Weighted cluster bounds for the extended Hubbard model on the Lieb ladder at n = 1

Spin-½ electrons move on an infinite one-dimensional lattice with sites A, B, C, D and E in each cell. Each cell's bonds, with the far end's cell offset in brackets, are of two types:
  α: A–C, B–D, C–A(1), D–B(1)
  β: A–E, B–E
Coordination numbers are 3 for A and B, and 2 for C, D and E.

  H = Σ_bonds [−t T_ij + V q_i q_j] + Σ_sites (U/2) q_i²,

with T_ij = Σ_σ (c†_iσ c_jσ + h.c.) and q_i = n_i − 1. Here t = 1, V = 2 and U = 6. There is n = 1 electron per site, and e is the ground-state energy per site. How well do clusters of 2 to 8 sites bound e from below?

Bounds are rounded outwards (lower ones down, upper ones up), and levels are rounded down unless marked “about”. Unless stated otherwise, gaps and percentages come from the printed numbers.

Single bonds. Sharing each site's terms equally among its bonds writes H as a sum of two-site operators h.
  α, 4 per cell (1 = A, 2 = C): h = −T_12 + 2 q_1 q_2 + q_1² + 1.5 q_2². Its covalent and even ionic singlets form [[0, −2], [−2, 0.5]]. With N = 0 to 4 electrons the lowest levels are 4.5, 1.25 − 0.25√17 ≥ 0.2192, 0.25 − 0.25√65 ≥ −1.7656, 1.25 − 0.25√17 ≥ 0.2192 and 4.5.
  β, 2 per cell (1 = A, 2 = E): the same h as α.
The minima add, so e ≥ [4 × (−1.7656) + 2 × (−1.7656)]/5 ≥ −2.1188.

Upper bounds come from trial states. Uncorrelated sites, filled at random so as to minimize just the on-site terms, have energy 0. A Hartree–Fock state (local spins up to 0.41, a net spin of 0.10 per site) gives e ≤ −0.5303. Matrix-product states of bond dimension 16, 40 and 100 give e ≤ −0.5937, −0.6049 and −0.6087, the last with Sᶻ = 1/2 per cell. A gap is the distance from a lower bound to −0.6087, relative to the energy 0.6087 gained over the uncorrelated sites.

Anderson's clusters. Averaging a ground state over the lattice's symmetries keeps its energy and gives equivalent terms equal means. The equivalent sites are A ~ B and C ~ D. So if a cluster operator h has the same total coefficient, for each type of term, as one cell of H, then 5e = ⟨h⟩, which is at least the lowest level λ of h over all sectors of particle number and Sᶻ. Particle–hole symmetry makes a chemical potential unnecessary. A cluster's means refer to the lowest state of h, or to a mixture if there are several. The table gives the lower bound on e when each total is shared equally, and when the shares are optimized. Sites are named by position, so B1 is site B of cell 1.
row | sites | shape | bonds | largest sector | equal weights | optimized | gap | seconds
(a) | A0 C0 E0 | path | 1α 1β | 9 | −1.3484 | −1.3484 | 122% | <0.1
(b) | A0 B0 C0 E0 | path | 1α 2β | 36 | −1.6939 | −1.3322 | 119% | <0.1
(c) | C0 A1 C1 E1 | star | 2α 1β | 36 | −0.8392 | −0.8392 | 38% | <0.1
(d) | A0 B0 C0 D0 E0 | path | 2α 2β | 100 | −1.3242 | −1.3242 | 118% | <0.1
(e) | C0 A1 B1 C1 E1 | tree | 2α 2β | 100 | −1.0660 | −0.7936 | 30% | <0.1
(f) | C0 D0 A1 B1 C1 E1 | tree | 3α 2β | 400 | −0.9510 | −0.7912 | 30% | 0.2
(g) | A0 C0 A1 B1 C1 E1 | tree | 3α 2β | 400 | −1.0549 | −0.7158 | 18% | 0.4
(h) | C0 D0 A1 B1 C1 D1 E1 | tree | 4α 2β | 1225 | −0.7779 | −0.7779 | 28% | 0.2
(i) | A0 C0 A1 B1 C1 E1 A2 | tree | 4α 2β | 1225 | −0.9384 | −0.6868 | 13% | 0.8
(j) | A0 B0 C0 D0 E0 A1 B1 E1 | 8-ring | 4α 4β | 4900 | −0.8382 | −0.8382 | 38% | 1
(k) | A0 C0 D0 A1 B1 C1 D1 E1 | tree | 5α 2β | 4900 | −0.8513 | −0.6969 | 14% | 9
With equal weights (b), (d), (e), (f), (g), (i), (j) and (k) each lose to some smaller cluster. Optimized, (g) with 6 sites beats every equal-weight row. At equal size, optimized (k) beats (j) despite having fewer bonds.

Number the sites as listed, from 1. Row (b) has bonds α 13, β 14 24. Its optimized weights round to
  h = −4 T_13 − 2 T_14 + 5.97 q_1² + 0.03 q_2² + 6 q_3² + 3 q_4² + 8 q_1 q_3 + 1.13 q_1 q_4 + 2.87 q_2 q_4.
With 0, 1, 2, … electrons the lowest levels are about 27.00, 8.22, −1.69, −6.662, −6.660, −6.662, −1.69, 8.22, 27.00. The proved minimum gives e ≥ −6.6618/5 ≥ −1.3324. A separate certificate, not shown, has less rounded coefficients, and its own minimum over all particle numbers gives −1.3322.

Row (f) has bonds α 13 24 35, β 36 46. Its optimized weights round to
  h = −3.89(T_13 + T_35)/2 − 0.11 T_24 − 1.74 T_36 − 0.26 T_46 + 6.11 q_3² − 0.11 q_4² + 5.85(q_1² + q_5²)/2 + 0.15 q_2² + 3 q_6² + 8.2(q_1 q_3 + q_3 q_5)/2 − 0.2 q_2 q_4 + 2.69 q_3 q_6 + 1.31 q_4 q_6.
The levels are about 27.00, 9.03, 0.54, −2.18, −3.949, −3.955, −3.956, −3.955, −3.949, −2.18, 0.54, 9.03, 27.00. The proved minimum gives e ≥ −3.9560/5 = −0.7912.

Row (g) has bonds α 12 23 35, β 36 46. Its optimized weights round to
  h = −0.33 T_12 − 2.11 T_23 − 1.56 T_35 − 1.83 T_36 − 0.17 T_46 − 0.03 q_1² + 6.02 q_3² + 0.01 q_4² + 4.88 q_2² + 1.12 q_5² + 3 q_6² + 2.44 q_1 q_2 + 3.39 q_2 q_3 + 2.17 q_3 q_5 + 2.38 q_3 q_6 + 1.62 q_4 q_6.
The levels are about 27.00, 11.51, 2.47, −2.01, −3.47, −3.578, −3.579, −3.578, −3.47, −2.01, 2.47, 11.51, 27.00. The proved minimum gives e ≥ −3.5790/5 = −0.7158.

Row (i) has bonds α 12 23 35 57, β 36 46. In its certificate, h is the sum over rows of the coefficient times the average of the operators.
operators | equal share | mean at equal shares (uncertified) | optimized coefficient, rounded
T_ij on α bonds, total −4:
  T_12, T_57 | 1/2 | 1.48 | −0.53
  T_23, T_35 | 1/2 | 0.86 | −3.47
T_ij on β bonds, total −2:
  T_36 | 1/2 | 0.86 | −1.74
  T_46 | 1/2 | 1.48 | −0.26
q_i² on A and B, total 6:
  q_1², q_7² | 1/2 | 0.24 | 0.21
  q_3² | 1/4 | 0.33 | 5.69
  q_4² | 1/4 | 0.24 | 0.1
q_i q_j on α bonds, total 8:
  q_1 q_2, q_5 q_7 | 1/2 | −0.20 | 2.92
  q_2 q_3, q_3 q_5 | 1/2 | −0.12 | 5.08
q_i q_j on β bonds, total 4:
  q_3 q_6 | 1/2 | −0.12 | 2.54
  q_4 q_6 | 1/2 | −0.20 | 1.46
The terms that leave no choice add 6(q_2² + q_5²)/2 + 3 q_6².
The levels are about 27.00, 12.49, 4.75, 0.71, −2.88, −3.16, −3.434, −3.433, −3.434, −3.16, −2.88, 0.71, 4.75, 12.49, 27.00. The proved minimum gives e ≥ −3.4341/5 ≥ −0.6869. A separate certificate with less rounded coefficients gives −0.6868. Equal weights let ⟨T_46⟩ exceed ⟨T_36⟩ by 0.62, and the optimum brings both to about 0.97.

Reweighting (i) gains 0.2516, or 76% of its gap at equal weights. By the unrounded bounds of separate runs, reweighting only T_ij gives 33% of that gain, only q_i q_j gives 7% and only q_i² gives 3%. Reweighting all but T_ij gives 64%, all but q_i q_j gives 99% and all but q_i² gives 44%.

The gap 0.0781 of (i) splits among the terms of H by the difference of their uncertified means:
term | coefficient per site | mean in the bound | in the best trial state | part of the gap
T_ij on α bonds | −0.8 | 0.9690 | 0.8402 | 0.103
T_ij on β bonds | −0.4 | 0.9689 | 0.8354 | 0.053
q_i² on A and B | 1.2 | 0.2944 | 0.2386 | −0.067
q_i² on C and D | 1.2 | 0.2150 | 0.1707 | −0.053
q_i² on E | 0.6 | 0.2150 | 0.1685 | −0.028
q_i q_j on α bonds | 1.6 | −0.1101 | −0.0814 | 0.046
q_i q_j on β bonds | 0.8 | −0.1101 | −0.0805 | 0.024

Result: −0.6868 ≤ e ≤ −0.6087, a gap of 13%. The lower bound comes from the separate certificate for row (i). The best mean-field energy found, −0.5303, is too high by 0.0784 to 0.1565.